Is there a gap in a four-state chain with the moves 12 ↔ 30 and 13 ↔ 22 ↔ 23?

Each site of an infinite chain has the states |0⟩, |1⟩, |2⟩, |3⟩, and H = Σhᵢ, where hᵢ acts on 2 consecutive sites as 3P₁ + P₂ + P₃, with orthogonal projectors on
P₁: 2|12⟩ + |30⟩
P₂: 2|13⟩ + |22⟩ + 2|23⟩
P₃: the span of |10⟩, |11⟩, |20⟩
Bound Δ, the infimum of the positive spectrum over all finite defects and domain walls between zero-energy states.

All bounds are rounded outwards (lower ones down, upper ones up). The percentage width comes from the printed bounds.

Up to period 3, the repeating patterns on which no term acts are 0 and 3.

Upper bounds. H maps a finite defect in such patterns only to other shapes and positions of it, and any positive level among these is at least Δ. A search of hundreds of defects for low levels gave these examples:
- …000 103 000… and …000 1012 000… form a closed class, which stays in place. On it 5H = [[8,6], [6,22]]. Here the lowest level is (15 − √85)/5 ≤ 1.157.
- …000 1 000… cannot move. On it H = 1.
- …333 000… and …333 12 000… form a closed class, which stays in place. On it 5H = [[3,6], [6,17]]. Here the lowest level is (10 − √85)/5 ≤ 0.1561.
- …333 011 333… reaches more than 1000 shapes. Keeping 3, 10, 40, 200, 1000 of them, always adding the narrowest neighbour (widths up to 3, 4, 6, 7, 9), and minimizing ⟨H²⟩/⟨H⟩, which ignores zero modes, gives Δ ≤ 2.73, 0.238, 0.0467, 0.0467, 0.0467.

On 3 sites, h₁+h₂ splits the strings on which it acts into connected classes:
010 (and 15 more with this spectrum): 1
012 030 (and 2 more with this spectrum): [[12,6], [6,3]]/5, eigenvalues 0, 3
013 022 023 (and 2 more with this spectrum): [[4,2,4], [2,1,2], [4,2,4]]/9, eigenvalues 0 (×2), 1
110 (and 1 more with this spectrum): 2
112 130 212 220 230: [[153,54,0,0,0], [54,47,0,10,20], [0,0,108,0,54], [0,10,0,50,10], [0,20,54,10,47]]/45, characteristic polynomial 225x⁵ − 2025x⁴ + 6065x³ − 6875x² + 2634x − 144, eigenvalues 0.0651, 0.640, 1.26, 3.11, …
113 122 123 302 303: [[65,10,20,0,0], [10,113,10,54,0], [20,10,128,0,54], [0,54,0,27,0], [0,0,54,0,27]]/45, characteristic polynomial x(x − 3)(9x³ − 45x² + 47x − 3), eigenvalues 0, 0.0682, 1.37, 3, 3.56
120 300: [[17,6], [6,3]]/5, characteristic polynomial 5x² − 20x + 3, eigenvalues (10 − √85)/5, (10 + √85)/5
132 133 213 222 223 232 233: [[4,0,0,2,0,4,0], [0,4,0,0,2,0,4], [0,0,4,2,4,0,0], [2,0,2,2,2,2,0], [0,2,4,2,5,0,2], [4,0,0,2,0,4,0], [0,4,0,0,2,0,4]]/9, characteristic polynomial x⁴(x − 1)(81x² − 162x + 76), eigenvalues 0 (×4), (9 − √5)/9, 1, (9 + √5)/9

Lower bounds. Let εₘ be the least nonzero level of m consecutive terms with open ends. Terms more than 1 apart commute, so their products are ≥ 0, and ‖h‖ ≤ 3. Squaring the block and adding its translates, as Knabe did, then gives Δ ≥ (mεₘ − 3)/(m − 1), which no length below makes positive. More flexibly, a semidefinite program makes Σᵢⱼhᵢhⱼ/(m − |i − j|) − γΣhᵢ/m + Y⊗1 − 1⊗Y ≥ 0 on the block, where Y acts on the excited states of m − 1 terms, within each class of strings that they connect. Over all translates Y cancels and only distant products are missing, so H² ≥ γH and Δ ≥ γ.
m | largest matrix | εₘ ≥ | in the class of | unknowns in Y | γ | seconds
2 | 7 | 0.0651 | 112 | 5 | fails (≈ −0.69) | 0.03
3 | 17 | 0.0466 | 1112 | 58 | fails (≈ −0.0020) | 0.1
4 | 41 | 0.0404 | 11312 | 508 | 0.0403 | 1
5 | 99 | 0.0404 | 011312 | 4216 | 0.0404 | 21

What mattered at m = 4. Each version of that inequality is limited by a worst block state (uncertified), whose products at distance 0, 1, … add up to about the best γ, in units of its energy. With Y = 0 it has 2, 4, 66, 28% of its energy on successive terms, whereas Y forces equal shares.
version | % of its energy in the leading parts of h | products by distance | γ
Y = 0 | P₃: 58, P₁: 27, P₂: 15 | 1.551, −1.981, 0.002, 0.0001 | none
no products beyond distance 1 | P₃: 73, P₁: 27, the rest: <1 | 1.531, −1.728 | none
full | P₃: 43, P₂: 42, P₁: 15 | 1.3071, −1.2760, 0.0091, 0.0001 | 0.0403

So 0.0404 ≤ Δ ≤ 0.0467, a width of 13% of the upper bound.